Anisotropic three-photon Rabi model with a Kerr term: lowest level of a sector

A doublet (σz = ±1, σ₊ = σ₋† = |↑⟩⟨↓|) couples to an untruncated oscillator a. In units of a's quantum,
H = a†a + 0.5σz + 0.05a†²a² + 0.2(a³σ₊ + a†³σ₋) + 0.02(a†³σ₊ + a³σ₋).
Enclose the lowest energy E among the states that H connects to |0,↓⟩ (no quanta).

Bounds are rounded outwards (lower ones down, upper ones up). Gaps, misses and percentage errors come from the printed numbers.

a³σ₊ annihilates |0,↓⟩, and a†³σ₊ and a†³σ₋ alternately generate |0,↓⟩, |3,↑⟩, |6,↓⟩, |9,↑⟩, |12,↓⟩, …. In this chain d(n) = ⟨n|H|n⟩ and β(n) = ⟨n−1|H|n⟩², counting sites from 0.
|6j,↓⟩: d(2j) = 6j − 0.5 + 0.05(6j)(6j−1) = 1.8j² + 5.7j − 0.5, β(2j) = 0.04(6j)(6j−1)(6j−2).
|6j+3,↑⟩: d(2j+1) = (6j+3) + 0.5 + 0.05(6j+3)(6j+2) = 1.8j² + 7.5j + 3.8, β(2j+1) = 0.0004(6j+3)(6j+2)(6j+1).
Thus d = −0.5, 3.8, 7, 13.1, 18.1, 26, 32.8, 42.5, … and β = 0, 0.0024, 4.8, 0.2016, 52.8, 1.092, 195.84, 3.192, ….

For any weight q > 0, a link can lower the energy by at most qψ(n)² + (β/q)ψ(n−1)², by a completed square. So H ≥ diag R, with R(n) = d(n) − q(n) − β(n+1)/q(n+1) and q(0) = 0. The weights q(2j) = 0.05(6j)(6j−1) and q(2j+1) = 0.05(6j+3)(6j+2) give
R(2j) = 1.8j² + 5.7j − 0.5 − 0.05(6j)(6j−1) − 0.008(6j+1) = 5.952j − 0.508,
R(2j+1) = 1.8j² + 7.5j + 3.8 − 0.05(6j+3)(6j+2) − 0.8(6j+4) = 1.2j + 0.3.
So R = −0.508, 0.3, 5.444, 1.5, 11.396, … and E ≥ R(0) = −0.508.

Now keep sites 0 to 3 exact. Beyond site 3, R(n) ≥ R(5) = 2.7 ≥ x = −0.5008, so there the pivots of H − x, eliminated inwards by p(n) = d(n) − x − β(n+1)/p(n+1), are at least q(n). From q(4) = 6.6, rounding down:
p(3): 13.6008 − 52.8/6.6 → 5.6008
p(2): 7.5008 − 0.2016/5.6008 → 7.4648
p(1): 4.3008 − 4.8/7.4648 → 3.6577
p(0): 0.0008 − 0.0024/3.6577 → 0.0001
All are positive, so E ≥ −0.5008. The state ψ = (100, −1) has Σψ² = 10001 and Σdψ² = −5000 + 3.8 = −4996.2, and the links subtract 2(100√0.0024) ≥ 9.7, so ⟨H⟩ ≤ (−4996.2 − 9.7)/10001 ≤ −0.5005.

The coupling lowers the level by S = d(0) − E ≈ 6.56e-4. Each row is a separate certificate, whose pivots keep more digits than the worked ones.
last site kept | lower (pivots) | upper (chain cut there) | gap/S | time
1 | −0.5022 | −0.5005 | 2.6 | 4 ms
2 | −0.50065648 | −0.50065561 | 0.0013 | 5 ms
3 | −0.50065617 | −0.50065583 | 5.2e-4 | 5 ms
4 | −0.5006558977 | −0.5006558972 | 7.6e-7 | 5 ms

The bound −0.508 misses by 1120% of S, of which 3.2% is ⟨R⟩ − R(0) and 96.8% the dropped squares. Uncertified, ⟨a†a⟩ ≈ 6.30e-4 and ⟨σz⟩ ≈ −1.000.

Second-order perturbation theory about site 0 gives −0.5 − 0.0024/4.3 ≈ −0.50055814, which is too high by 15% of S. Fourth order adds (0.0024/4.3²)(0.0024/4.3 − 4.8/7.5) ≈ −0.00008300, and the sum, −0.50064114, is too high by 2.2% of S. Without the odd links (rotating-wave approximation) the lowest level is the unpaired |0,↓⟩, at −0.5, which is too high by 100% of S.

With the couplings scaled by λ, new round weights, and the miss and S taken from each row's upper bound:
λ | bound from the least R | E | its miss/S
0.25 | −0.5005000 | [−0.5000353, −0.5000352] | 1320%
0.5 | −0.502000 | [−0.500145, −0.500144] | 1289%
1.5 | −4.96480 | [−0.50190, −0.50189] | 236133%
2 | −28.572 | [−0.989, −0.988] | 5652%
3 | −218.7 | [−77.0, −76.9] | 186%